Stability against breakup of a biexciton with hole mass 2 and electron mass 1 in a plane

Four point charges move in a continuous plane, with H = Σ pᵢ²/2mᵢ + Σᵢ<ⱼ qᵢqⱼ/rᵢⱼ and ħ = 1. Particles 1 to 4 have charges +1, +1, −1, −1 and masses 2, 2, 1, 1. E is the bottom of the spectrum, at zero total momentum, with identical particles symmetric in space. Labels such as 13 name groups of particles. Is there a bound state, and by how much?

All bounds are rounded outwards (lower ones down, upper ones up), with T and the required −V rounded up. Percentages come from the printed numbers and, except the first trial function's, are rounded down.

By the HVZ theorem the continuum starts at the lowest breakup into two fragments. A trial energy proves binding only against lower bounds on those. A fragment with no attraction counts as 0, and a pair with attraction −g/r and ν = 1/mᵢ + 1/mⱼ has −2g²/ν. Triples are bounded below by a verified local energy (Barta) or by their pairs. Upper bounds come from Gaussians or from their own breakups. Rounded outwards:
13, 14, 23, 24: g = 1, ν = 1.5, energy [−1.33334, −1.33333]
123, 124: [−1.52864, −1.51816], at least 13% below its pair 13
134, 234: [−1.49610, −1.48616], at least 11% below its pair 13

The breakups, up to symmetry, are:
fragments | their charges | energy
13 + 24 | 0, 0 | [−2.66668, −2.66666]
123 + 4 | +1, −1 | [−1.52864, −1.51816]
134 + 2 | −1, +1 | [−1.49610, −1.48616]
12 + 34 | +2, −2 | 0
The lowest is 13 + 24.

A first trial function is exp(−Σ aᵢⱼrᵢⱼ²), with a₁₃ = a₁₄ = a₂₃ = a₂₄ = 0.30 and the rest zero. Its kinetic energy is Σaν ≈ (4 × 0.30 × 1.5) ≈ 1.800. Each ⟨1/r⟩ is √(2π/Ω), where Ω is the pair's resistance in a network of conductances aᵢⱼ: Ω₁₂ = 3.333, Ω₁₃ = Ω₁₄ = Ω₂₃ = Ω₂₄ = 2.500, Ω₃₄ = 3.333. The potential energy is 1.373 − 4 × 1.585 + 1.373 ≈ −3.594. The total, about −1.794, is 33% short of −2.66668.

Sums of such Gaussians, symmetrized and with every aᵢⱼ locally optimized as a random search adds terms, under a growing cap on their widths, give in ball arithmetic the upper bounds U. Margins are relative, and rounded down.
Gaussians | U | margin below −2.66668 | seconds
1 | −2.421 | −9.22% | 0.03
3 | −2.767 | 3.76% | 0.08
8 | −2.909 | 9.08% | 0.3
20 | −2.93812 | 10.1% | 1.1
60 | −2.94268 | 10.3% | 3.2
200 | −2.94293 | 10.3% | 15

U first passes −2.66668 with three Gaussians. The system is bound, by at least 0.276. A separate splitting of H into triples gives E ≥ −3.4667, so the binding energy is at most 0.801.

In the last trial state (⟨1/r⟩ is rounded so as to raise the energy, and ⟨r⟩ is uncertified):
pairs | qᵢqⱼ | ⟨1/r⟩ | ⟨r⟩ | ⟨r⟩ of the pair alone
12 | +1 | 1.1783 | 1.27 | –
13, 14, 23, 24 | −1 | 2.0550 | 1.01 | 0.750
34 | +1 | 1.1562 | 1.36 | –
Its potential energy is thus V ≤ −5.8855, and its kinetic energy is found to be T ≤ 1.0352/m₁ + 1.0352/m₂ + 0.95392/m₃ + 0.95392/m₄. For other masses the same state, best dilated, gives E ≤ −V²/(4T). That proves binding if it's below each breakup whose fragments don't have opposite charges, since a 1/r tail binds any that do. For example:
change | T | E ≤ | those breakups ≥ | verdict
m₁ × 0.8 | 3.0725 | −2.8184 | −2.5642 (13 + 24) | bound
m₁ × 1.25 | 2.8396 | −3.0496 | −2.7620 (13 + 24) | bound
m₃ × 0.8 | 3.1816 | −2.7218 | −2.4762 (13 + 24) | bound
m₃ × 1.25 | 2.7523 | −3.1463 | −2.8718 (13 + 24) | bound
m₁ and m₂ × 0.8 | 3.2019 | −2.7045 | −2.4616 (13 + 24) | bound
m₁ and m₂ × 1.25 | 2.7360 | −3.1651 | −2.8572 (13 + 24) | bound
m₃ and m₄ × 0.8 | 3.4200 | −2.5320 | −2.2858 (13 + 24) | bound
m₃ and m₄ × 1.25 | 2.5615 | −3.3807 | −3.0770 (13 + 24) | bound
At the original masses it's enough that −V ≥ 5.6030 > √(4 × 2.9431 × 2.66668). The repulsions add up to at most 2.335 and can only raise thresholds, so they could all be 12% stronger.